Handy–Bessis bounds for a superconducting island with Josephson energy −6 cos φ + 2 cos 2φ + 1.6 sin 2φ

A superconducting island has H = 4n² + V in units of its charging energy e²/2C, with V = −6 cos φ + 2 cos 2φ + 1.6 sin 2φ. The phase φ has period 2π, and n = −i d/dφ counts Cooper pairs, with no cut-off. V has a local minimum of −5.85 at φ ≈ −0.762; a local maximum of 8.35 at φ ≈ −2.93. Bound the lowest level, E₀.

Bounds, including derived ones, are rounded outwards (lower ones down, upper ones up). Widths come from the printed numbers.

The lowest state has no node, so cₜ = ∫ψ cos tφ dφ and sₜ = ∫ψ sin tφ dφ are the moments of a positive measure. For a test function h, (H − E)h = R with
  R = −4h″ + (−6 cos φ + 2 cos 2φ + 1.6 sin 2φ − E)h.
At E = E₀, ∫Rψ dφ = 0. Taking h = cos tφ and sin tφ gives
  cₜ₊₂ − 3cₜ₊₁ + [4t² − E]cₜ − 3cₜ₋₁ + cₜ₋₂ + 0.8sₜ₊₂ − 0.8sₜ₋₂ = 0
  −0.8cₜ₊₂ + 0.8cₜ₋₂ + sₜ₊₂ − 3sₜ₊₁ + [4t² − E]sₜ − 3sₜ₋₁ + sₜ₋₂ = 0
With c₀ = 1, in terms of E, c₁, s₁ and c₂,
  s₂ = 0.625E + 3.75c₁ − 1.25c₂
  s₃ = (480 + 375E + 1290c₁ + 160Ec₁ − 728s₁ + 200Es₁ − 270c₂)/328
  c₃ = (150 − 75E − 668c₁ + 50Ec₁ + 80s₁ − 40Es₁ + 300c₂)/82
  s₄ = (58880 − 71875E + 5125E² − 535890c₁ + 54750Ec₁ − 10800s₁ + 5400Es₁ + 110790c₂ − 3690Ec₂)/13448
  c₄ = (3312 + 5150E − 1025E² + 35100c₁ − 4800Ec₁ + 12000s₁ − 6000Es₁ − 39050c₂ + 4100Ec₂)/3362

Their Toeplitz matrix must be positive. Where that fails, some h has R > 0, which the integral above forbids at E₀. At E = −3.6,
  h = 900 + 600 cos φ − 100 sin φ − cos 2φ − 100 sin 2φ
  h″ = −600 cos φ + 100 sin φ + 4 cos 2φ + 400 sin 2φ
  R = 1359 − 317 cos φ + 120 sin φ − 19.6 cos 2φ − 220 sin 2φ + 683 cos 3φ + 680 sin 3φ + 79 cos 4φ − 100.8 sin 4φ
R is positive, with minimum 220 at φ ≈ −0.810. As h > 0 too, the local energy E + R/h exceeds E, and E₀ > −3.6 (Barta).
At E = −2.6,
  h = 419 + 340 cos φ − 76 sin φ + 9 cos 2φ − 50 sin 2φ − 10 cos 3φ − 9 sin 3φ − cos 4φ + 0.5 sin 4φ
  h″ = −340 cos φ + 76 sin φ − 36 cos 2φ + 200 sin 2φ + 90 cos 3φ + 81 sin 3φ + 16 cos 4φ − 8 sin 4φ
  R = 38.4 − 35 cos φ − 4.6 sin φ + 14.8 cos 2φ − 3.3 sin 2φ − 9.2 cos 3φ − 2.9 sin 3φ + 12.4 cos 4φ + 17.5 sin 4φ + 0.2 cos 5φ − 18.5 sin 5φ − 1.4 cos 6φ − 0.3 sin 6φ
R is positive, with minimum 1.5 at φ ≈ −2.09. Also h > 0, so E₀ > −2.6.
At E = −1,
  h = −170 − 200 cos φ + 20 sin φ − cos 2φ + 20 sin 2φ
  h″ = 200 cos φ − 20 sin φ + 4 cos 2φ − 80 sin 2φ
  R = 445 − 161 cos φ − 140 sin φ + 243 cos 2φ + 8 sin 2φ − 213 cos 3φ − 200 sin 3φ − 17 cos 4φ + 19.2 sin 4φ
R is positive, with minimum 80 at φ ≈ −1.73. Here h changes sign at φ ≈ −2.52 and 2.66. Kept only where h < 0, so that hR < 0, the test function is a trial state of energy below E, so E₀ < −1.
At E = −2.52,
  h = −406 − 340 cos φ + 73 sin φ − 9.8 cos 2φ + 49 sin 2φ + 10 cos 3φ + 9 sin 3φ + cos 4φ − 0.4 sin 4φ
  h″ = 340 cos φ − 73 sin φ + 39.2 cos 2φ − 196 sin 2φ − 90 cos 3φ − 81 sin 3φ − 16 cos 4φ + 6.4 sin 4φ
  R = 26.28 − 15.8 cos φ − 15.04 sin φ − 2.816 cos 2φ + 10.68 sin 2φ + 13.2 cos 3φ + 1.88 sin 3φ − 12.48 cos 4φ − 12.448 sin 4φ − 0.2 cos 5φ + 18.2 sin 5φ + 1.32 cos 6φ + 0.4 sin 6φ
R is positive, with minimum 1.5 at φ ≈ −0.237. Here h < 0, so the local energy E + R/h is below E, and E₀ < −2.52.
The table has the best bounds found as more moments are used, each with an exactly checked h. Diagonalization guides the search for E. The interval's width is relative to the first excitation energy, E₁ − E₀ ≈ 4.88.

moments up to | matrix size | E₀ | width | seconds
harmonic 2 | 3 | [−5.9, 8.4] | 2.9 | 0.03
harmonic 4 | 5 | [−3.4, −1.6] | 0.37 | 0.03
harmonic 6 | 7 | [−2.584, −2.529] | 0.011 | 0.04
harmonic 8 | 9 | [−2.55678, −2.55611] | 1.4×10⁻⁴ | 0.07
harmonic 10 | 11 | [−2.5564519, −2.5564476] | 8.8×10⁻⁷ | 0.09
harmonic 12 | 13 | [−2.55644974, −2.55644972] | 4.1×10⁻⁹ | 0.1

Perturbation theory about the free island multiplies its lowest state by 1 + h₁ + h₂ + …, with
  h₁ = 1.5 cos φ − 0.125 cos 2φ − 0.1 sin 2φ
  h₂ = (−18000 cos φ − 14400 sin φ + 10800 cos 2φ − 2000 cos 3φ − 1600 sin 3φ + 27 cos 4φ + 120 sin 4φ)/38400
Its partial sums, of the terms as rounded, compare with the best bounds on E₀ as follows.

order | energy term | sum | (sum − nearer bound)/(E₁ − E₀)
0 and 1 | 0 | 0 | 0.52
2 | −4.705 | −4.705 | −0.44
3 | 27/16 ≈ 1.688 | −3.017 | −0.094
4 | ≈ 3.919 | 0.902 | 0.71
5 | ≈ −4.733 | −3.831 | −0.26
6 | ≈ −5.834 | −9.665 | −1.5

Let E* be the lowest level for V = −3 cos φ + 2 cos 2φ + 1.6 sin 2φ. With test functions h,
  R = −4h″ + (−3 cos φ + 2 cos 2φ + 1.6 sin 2φ − E)h
  cₜ₊₂ − 1.5cₜ₊₁ + [4t² − E]cₜ − 1.5cₜ₋₁ + cₜ₋₂ + 0.8sₜ₊₂ − 0.8sₜ₋₂ = 0
  −0.8cₜ₊₂ + 0.8cₜ₋₂ + sₜ₊₂ − 1.5sₜ₊₁ + [4t² − E]sₜ − 1.5sₜ₋₁ + sₜ₋₂ = 0
  s₂ = 0.625E + 1.875c₁ − 1.25c₂
  s₃ = (480 + 375E − 795c₁ + 320Ec₁ − 1456s₁ + 400Es₁ − 270c₂)/656
  c₃ = (150 − 75E − 661c₁ + 100Ec₁ + 160s₁ − 80Es₁ + 300c₂)/164
At E = −1.8,
  h = 20.6 + 10 cos φ − 2 sin φ − cos 2φ − 2 sin 2φ
  h″ = −10 cos φ + 2 sin φ + 4 cos 2φ + 8 sin 2φ
  R = 19.48 + 6.1 cos φ + 1.4 sin φ + 8.4 cos 2φ + 0.36 sin 2φ + 13.1 cos 3φ + 9 sin 3φ + 0.6 cos 4φ − 2.8 sin 4φ
R is positive, with minimum 0.95 at φ ≈ −1.03. Also h > 0, so E* > −1.8.
Moments up to harmonic 12 put E* in [−0.92934968, −0.92934966], and E* − E₀ in [1.62710004, 1.62710008].